The Neumann gap of a polyomino of 17 squares

· · A · · ·
· · B C D E
· F G H I ·
J K L M N ·
· O · P Q ·

With ∂ψ/∂n = 0 on the boundary of these 17 unit squares, the continuum −∇² has λ₁ = 0. Bound λ₂. How good are the upper bounds from its area and moments?

Bounds are rounded outwards (lower ones down, upper ones up). Widths and ratios come from the printed bounds.

Let m be the mean of ψ on a square. Over adjacent pairs, Σ(m − m′)² ≤ ∫|∇ψ|², and the variance within the squares is at most ∫|∇ψ|²/π². Adding the variances between and within them gives 1/λ₂ ≤ 1/a + 1/π², where a is the gap of the squares' graph Laplacian.

Dropping BG, DI, KL, LM, MN and PQ leaves a tree. Join every pair of squares by its path. By Cauchy–Schwarz, 17/a is at most the largest total length of the paths through one link.

link | smaller side | sizes | each side's summed distances to it | total length
GH | FGJKLO | 6, 11 | 10, 20 | 6×11 + 11×10 + 6×20 = 296
CH | ABCDE | 5, 12 | 6, 25 | 5×12 + 12×6 + 5×25 = 257
FG | FJKO | 4, 13 | 5, 32 | 4×13 + 13×5 + 4×32 = 245
FK | JKO | 3, 14 | 2, 45 | 3×14 + 14×2 + 3×45 = 205
HI | INQ | 3, 14 | 3, 30 | 3×14 + 14×3 + 3×30 = 174
IN | NQ | 2, 15 | 1, 44 | 2×15 + 15×1 + 2×44 = 133
BC | AB | 2, 15 | 1, 40 | 2×15 + 15×1 + 2×40 = 125
CD | DE | 2, 15 | 1, 40 | 2×15 + 15×1 + 2×40 = 125
HM | MP | 2, 15 | 1, 33 | 2×15 + 15×1 + 2×33 = 111
JK | J | 1, 16 | 0, 60 | 16 + 60 = 76
KO | O | 1, 16 | 0, 60 | 16 + 60 = 76
NQ | Q | 1, 16 | 0, 59 | 16 + 59 = 75
AB | A | 1, 16 | 0, 55 | 16 + 55 = 71
DE | E | 1, 16 | 0, 55 | 16 + 55 = 71
MP | P | 1, 16 | 0, 48 | 16 + 48 = 64
GL | L | 1, 16 | 0, 40 | 16 + 40 = 56

So a ≥ 17/296 and λ₂ ≥ 0.0571. The full Laplacian has the diagonal (1, 3, 3, 3, 1, 2, 4, 4, 3, 1, 4, 3, 4, 3, 1, 2, 2). With 0.268 taken off it, the pivots are 0.732, 1.37, 2.00, 2.23, 0.284, 1.73, 2.00, 1.70, −0.662, 0.732, 2.11, 3.59, 4.65, 2.84, 0.096, 1.44, 0.0061. Only I's is negative, so a > 0.268 and λ₂ ≥ 0.260. From above, try a bilinear ψ with these corner values:

  ·   ·  −4  −4   ·   ·   ·
  ·   ·  −3  −4 −10 −16 −18
  ·  12   5  −3  −9 −14 −18
 24  18  10   1  −7 −10   ·
 23  22  16  −1  −7  −9   ·
  ·  22  23  −6  −7  −8   ·

Summed from A to Q, ∫|∇ψ|² = (4 + 292 + 222 + 196 + 64 + 520 + 556 + 352 + 154 + 112 + 448 + 1102 + 304 + 40 + 160 + 136 + 16)/6 = 2339/3, ∫ψ² = (508 + 190 + 1632 + 5500 + 9832 + 4816 + 658 + 904 + 3676 + 17080 + 10024 + 2056 + 592 + 2470 + 15568 + 1054 + 2170)/36 = 39365/18 and ∫ψ = 1/2. Without its mean, ψ gives λ₂ ≤ 0.357. On triangles of diameter h, Crouzeix–Raviart elements with Liu's correction, and conforming linear ones, give these lower and upper bounds:

h | edges | lower | upper | width/upper | time
1 | 114 | 0.287 | 0.359 | 20% | 6 ms
1/2 | 432 | 0.306 | 0.335 | 8.7% | 10 ms
1/4 | 1680 | 0.314 | 0.326 | 3.7% | 30 ms
1/8 | 6624 | 0.3177 | 0.3218 | 1.3% | 0.2 s (also bounding λ₃ to λ₆)

From the picture's lower left corner, the centroid is (105/34, 75/34), the variances of x and y are 6433/3468 and 5089/3468, and their covariance is 84/289. So 2x + y, less its mean, gives λ₂ ≤ 0.498, which is 1.5 times the table's 0.3218. The disc of equal area (Szegő–Weinberger) gives 1.8412²π/17 ≤ 0.627, or 1.9 times.